Ising model on the stretched triangular lattice, with J₁, J₂, J₄, W and h

The infinite stretched triangular lattice consists of the integer points (x, y) with x + y even, with metric R² = x² + 5y². Each site has a spin σ = ±1, and H = Σ J σᵢσⱼ + Σ W σᵢσⱼσₖ − Σ h σᵢ, counting each pair once, with couplings labelled by symmetry class. W acts on every image of the triangle (0,0), (2,0), (1,1) (2 per site).

class | R² | example | pairs per site
1 | 4 | (0,0) to (2,0) | 1
2 | 6 | (0,0) to (1,1) | 2
4 | 16 | (0,0) to (4,0) | 1

Bound the ground-state energy per site, E₀, for (J₁, J₂, J₄, W, h) = (6, −1, 2, −1, 1), (3, 2, 1, −1, 4) and (4, 4, −2, −1, 16).

With spatial averages M = ⟨σ⟩, C = ⟨σᵢσⱼ⟩ and T = ⟨σᵢσⱼσₖ⟩, the energy per site is E = J₁C₁ + 2J₂C₂ + J₄C₄ + 2WT − hM. An inequality that holds in every state of a small cluster can be averaged over all the cluster's symmetry images. That makes it a linear constraint on these moments in any configuration, periodic or not. Below, a, b, c, … are the values on a cluster's sites, in order, and brackets give the classes of their pairs. Each step adds a constraint that the last optimum violates, and minimizes E again. The steps were picked from a wider search, with the final certificate known.

For (6, −1, 2, −1, 1), E = −M + 6C₁ − 2C₂ + 2C₄ − 2T. Term by term, E ≥ −13 at the moments (M, C₁, C₂, C₄, T) = (1, −1, 1, −1, 1).
On the pair a (0,0), b (4,0) [in class 4], L₁ = ⟨(1−a)(1−b)⟩ = 1 − 2M + C₄ ≥ 0. It was −2 at the last optimum; now linear programming gives E ≥ −12 at (0, −1, 1, −1, 1).
On the straight row a (−2,0), b (0,0), c (2,0) [ab, bc in class 1; ac in 4], ⟨(a+b+c)²⟩ = 3 + 4C₁ + 2C₄ ≥ 1, as the sum is odd, so L₂ = 1 + 2C₁ + C₄ ≥ 0. It was −2; now E ≥ −9 at (1, −1, 1, 1, 1).
On (0,0), (2,0) [in class 1], L₃ = ⟨(1−a)(1−b)⟩ = 1 − 2M + C₁ ≥ 0. It was −2; now E ≥ −8 at (0, −1, 1, 1, 1).
On (0,0), (2,0), (1,1) [ab in 1; ac, bc in 2], (a+b−c)² ≥ 1 gives L₄ = 1 + C₁ − 2C₂ ≥ 0. It was −2; now E ≥ −6 at (0, −1, 0, 1, 1).
On (0,0), (2,0), (1,1) [ab in 1; ac, bc in 2; abc in T], L₅ = ⟨(1+a)(1+b)(1−c)⟩ = 1 + M + C₁ − 2C₂ − T ≥ 0. It was −1; now E ≥ −5 at (1/3, −1/3, 0, −1/3, 1).
On the sites of L₅, L₆ = ⟨(1−a)(1−b)(1−c)⟩ = 1 − 3M + C₁ + 2C₂ − T ≥ 0. It was −4/3; now E ≥ −13/3 at (1/3, −1/3, 1/3, −1/3, 1/3).
The certificate is E + 13/3 = (1/6)L₁ + (11/6)L₂ + (1/3)L₃ + (3/2)L₅ + (1/2)L₆, in which no term is negative. From above, a search of periodic cells suggests σ = −1 only where x − y ≡ 0 mod 3 (3-site cell). Per cell 2 of 3, 2 of 6 and 2 of 3 pairs are antiparallel, which matches the optimum, so E₀ = −13/3.
Relative to the ordering energy (a uniformly random configuration’s energy minus this one’s), 13/3, the gap went 200%, 177%, 108%, 85%, 38%, 15%, 0, and dropping one constraint reopens it to 3.8% (L₁), 85% (L₂), 31% (L₅) or 15% (L₆). Dropping just L₃ costs nothing. For general couplings the multipliers are (4J₄ + h − 2J₁ − 2J₂ − 2W)/6 on L₁, (2J₁ + 2J₂ + 2J₄ + 2W − h)/6 on L₂, (J₁ − 2J₂ − 2J₄ + 4W + h)/3 on L₃, (−J₂ − 2W)/2 on L₅ and (J₂ − 2W)/2 on L₆. Varying h alone, the proof holds for 0 ≤ h ≤ 12. Above 12 the structure is beaten by σ = +1 everywhere, with moments (1, 1, 1, 1, 1).

For (3, 2, 1, −1, 4), E = −4M + 3C₁ + 4C₂ + C₄ − 2T. With L₁ to L₆, E ≥ −13/3 at (−2/3, 0, −1, −1, 1).
On the sites of L₄, (a+b+c)² ≥ 1 gives L₇ = 1 + C₁ + 2C₂ ≥ 0. It was −1; now E ≥ −11/3 at (−1/3, 0, −1/2, −1, 1).
On the sites of L₁, L₈ = ⟨(1+a)(1+b)⟩ = 1 + 2M + C₄ ≥ 0. It was −2/3; now E ≥ −10/3 at (−1/3, −1/3, −1/3, −1/3, 1).
The certificate is E + 10/3 = (1/2)L₂ + (5/3)L₆ + (1/3)L₇ + (1/2)L₈ + (1/3)(1 − T). Take σ = +1 only where x ≡ 0 mod 3 (3-site cell). Per cell 2 of 3, 4 of 6 and 2 of 3 pairs are antiparallel, which matches the optimum, so E₀ = −10/3.
Relative to the ordering energy, 10/3, the gap went 30%, 10%, 0, and dropping one constraint reopens it to 20% (L₂), 80% (L₆), 20% (L₇) or 10% (L₈). As C₁ = −1/3 + (1/2)L₂ − (1/3)L₆ + (1/3)L₇ − (1/2)L₈ + (1/3)(1 − T), any configuration within ε of E₀ has −1/3 − ε ≤ C₁ ≤ −1/3 + ε.

For (4, 4, −2, −1, 16), E = −16M + 4C₁ + 8C₂ − 2C₄ − 2T. With L₁ to L₈, E ≥ −12 at (1, 1, 0, 1, −1).
On (0,0), (1,1) [in class 2], L₉ = ⟨(1−a)(1−b)⟩ = 1 − 2M + C₂ ≥ 0. It was −1; now E ≥ −28/3 at (1/3, −1/3, −1/3, 1, −1).
On a (−2,0), b (0,0), c (2,0), d (−1,1), e (1,1) [ab, bc, de in 1; ad, bd, be, ce in 2; ae, cd in a further class 3, with R² = 14; ac in 4], ⟨(2a+b−c+2d+e−2)²⟩ = 15 − 20M + 6C₁ + 12C₂ − 4C₄ ≥ 1, so L₁₀ = 7 − 10M + 3C₁ + 6C₂ − 2C₄ ≥ 0. It was −4/3; now E ≥ −9 at (1/2, 0, 0, 1, −1/2).
The certificate is E + 9 = (5/4)L₃ + 2L₆ + (5/2)L₉ + (1/4)L₁₀ + (3/2)(1 − C₄). Take σ = −1 only at (0,0), with periods (4,0), (2,2) (4-site cell). Per cell 2 of 4, 4 of 8 and 0 of 4 pairs are antiparallel, which matches the optimum, so E₀ = −9.
Relative to the ordering energy, 9, the gap went 33%, 3.7%, 0, and dropping one constraint reopens it to 7.9% (L₃), 33% (L₆), 19% (L₉) or 3.7% (L₁₀). The simpler choice of σ = +1 everywhere has moments (1, 1, 1, 1, 1), so the certificate's nonzero term is L₁₀ = 4, and it lies (1/4)·4 = 1 above the lower bound.

The searches whose results were kept took 0.6 s.